Quantum bond vibrations in a C₃₀H₁₈ skeleton with seven six-membered rings

In a Su–Schrieffer–Heeger model without Coulomb terms, 30 π electrons in all, each of spin ½, move on 30 carbon atoms, bonded along 1–2–3–4–5–6–7–8–9–10–11–6, 1–30–29–4, 7–28–29, 9–15–16–17–18–19–14–15, 10–12–13–14, 12–23–22–21–20–13, 21–27–26–25–24–22. The one-electron matrix h has −t on each of the 36 bonds, and each t is the coordinate of its own untruncated oscillator, with the potential (t − 1)²/κ and the quantum ω. In units of an unstrained bond's hopping, κ = 0.8 and ω = 0.1. Enclose the ground energy E, counted from the free oscillators' zero-point energy.

Bounds are rounded outwards (lower ones down, upper ones up), and both terms of a bond's energy are rounded so as to lower it. The tables' gaps come from the printed numbers.

At t = 1, det(x + h) = x³⁰ − 36x²⁸ + 576x²⁶ − 5423x²⁴ + 33534x²² − 143971x²⁰ + 442321x¹⁸ − 987515x¹⁶ + 1609624x¹⁴ − 1906571x¹² + 1617387x¹⁰ − 956579x⁸ + 377113x⁶ − 91911x⁴ + 12074x² − 625. The occupied Hückel levels are −2.586, −2.374, −2.202, −1.981, −1.755, −1.540, −1.436, −1.331, −1.184, −1.165, −1.069, −0.860, −0.759, −0.517, −0.363, which before rounding give −42.245. A Lewis structure that doubles 1–30, 2–3, 4–29, 5–6, 7–28, 8–9, 10–11, 12–23, 13–20, 14–19, 15–16, 17–18, 21–27, 22–24, 25–26, at t = 1.8, gives E ≤ −15·2.8 = −42.

At any geometry the electrons' energy is at least −tr|X|, with X = h − μ, and tr|X| ≤ tr(A + XA⁻¹X)/2 for every matrix A > 0. That is quadratic in the t's, so H lies above a set of softened harmonic oscillators. For μ = 0 and a diagonal A, each atom adds −A/2. A bond gains −ct², with c the mean of 1/A on its two atoms, and its ground energy is −c/(1 − κc) + (ω/2)(√(1 − κc) − 1).
A = 2.4, as in McClelland's bound, gives E ≥ −30·1.2 − 36(0.625 + 0.0092) = −58.8312. Better, take A = 2.2 on the 18 atoms with two bonds and 2.6 on the twelve atoms with three bonds:
nine bonds of type 2–2: c = 5/11, 1 − κc = 7/11, energy −0.7143 − 0.0102
18 bonds of type 2–3: c = 60/143, 1 − κc = 95/143, energy −0.6316 − 0.0093
nine bonds of type 3–3: c = 5/13, 1 − κc = 9/13, energy −0.5556 − 0.0084
So E ≥ −(18·2.2 + 12·2.6)/2 − 9·0.7245 − 18·0.6409 − 9·0.564 = −58.5327.

From above, relaxing the bonds to t = 1 + κp, with p the bond order, moves the levels to −3.71, −3.46, −3.23, −2.93, −2.60, −2.26, −2.15, −1.99, −1.73, −1.72, −1.57, −1.31, −1.16, −0.87, −0.65, at an elastic cost of 10.259. From the unrounded levels, that determinant gives E ≤ −52.443, and mixing in states with one phonon and one electron–hole pair gives E ≤ −52.565 (50 ms). The unrounded levels' HOMO–LUMO gap goes from 0.727 to 1.294. The tables give upper minus lower bound relative to the upper bound's gain over Hückel, here 10.320. The choice A = |X|, with μ at the Fermi level, makes the inequality exact at one geometry. At the relaxed one its diagonal is 2.02, 2.02, 1.96, 2.31, 1.85, 2.32, 2.32, 1.88, 2.26, 2.26, 1.88, 2.27, 2.27, 2.26, 2.26, 1.99, 2.03, 2.03, 1.99, 1.90, 2.31, 2.31, 1.90, 1.97, 2.03, 2.03, 1.97, 1.85, 2.31, 1.96. The first two rows are worked above, and each later bound is a separate certificate with a full matrix A.
A | E ≥ | gap
a number | −58.8312 | 61%
by number of bonds | −58.5327 | 58%
|X| with every t ≈ 1.47 | −53.229 | 6.4%
|X| at the relaxed geometry | −52.950 | 3.7%
optimized (20 ms) | −52.943 | 3.7%

At the relaxed geometry the comparison potential touches the true one and is convex, so for classical nuclei that geometry is the global minimum (to 10⁻⁶ in energy). The optimized A leaves frequencies of 0.59 to 0.83 times ω. Against the determinant it loses 0.500, 1.2% of that in the potential's minimum and 98.8% in zero-point energy, while the phonon admixture gains 0.122. Uncertified:
bonds | Hückel p | relaxed t | mean t in the lower bound
1–2 | 0.59 | 1.42 | 1.43
1–30, 2–3 | 0.74 | 1.63 | 1.61
3–4, 29–30 | 0.54 | 1.39 | 1.40
4–5, 14–19, 15–16, 28–29 | 0.61 | 1.50 | 1.49
4–29 | 0.48 | 1.39 | 1.39
5–6, 7–28 | 0.60 | 1.49 | 1.48
6–7 | 0.47 | 1.39 | 1.38
6–11, 7–8, 21–27, 22–24 | 0.55 | 1.42 | 1.42
8–9, 10–11 | 0.67 | 1.58 | 1.57
9–10 | 0.50 | 1.38 | 1.38
9–15, 10–12, 13–14 | 0.41 | 1.29 | 1.29
12–13 | 0.51 | 1.40 | 1.40
12–23, 13–20 | 0.66 | 1.56 | 1.55
14–15 | 0.57 | 1.47 | 1.46
16–17, 18–19 | 0.68 | 1.55 | 1.55
17–18 | 0.64 | 1.51 | 1.51
20–21, 22–23 | 0.57 | 1.44 | 1.44
21–22 | 0.50 | 1.43 | 1.42
24–25 | 0.73 | 1.61 | 1.60
25–26 | 0.60 | 1.45 | 1.45
26–27 | 0.72 | 1.61 | 1.60

one change | range of relaxed t | E ≥, relaxed A | E ≥, optimized A | E ≤ | gap
ω = 0.03 | as above | −52.595 | −52.595 | −52.481 | 1.1%
ω = 0.3 | as above | −53.961 | −53.908 | −52.771 | 11%
ω = 0.5 | as above | −54.973 | −54.836 | −52.943 | 18%
ω = 1 | as above | −57.502 | −57.030 | −53.284 | 34%
κ = 0.1 | 1.04 to 1.07 | −43.593 | −43.593 | −43.534 | 4.6%
κ = 0.2 | 1.08 to 1.15 | −44.937 | −44.936 | −44.824 | 4.3%
κ = 0.3 | 1.12 to 1.23 | −46.278 | −46.276 | −46.113 | 4.2%
κ = 1.2 | 1.40 to 1.97 | −58.273 | −58.263 | −57.745 | 3.3%
κ = 1.5 | 1.47 to 2.24 | −62.269 | −62.256 | −61.646 | 3.1%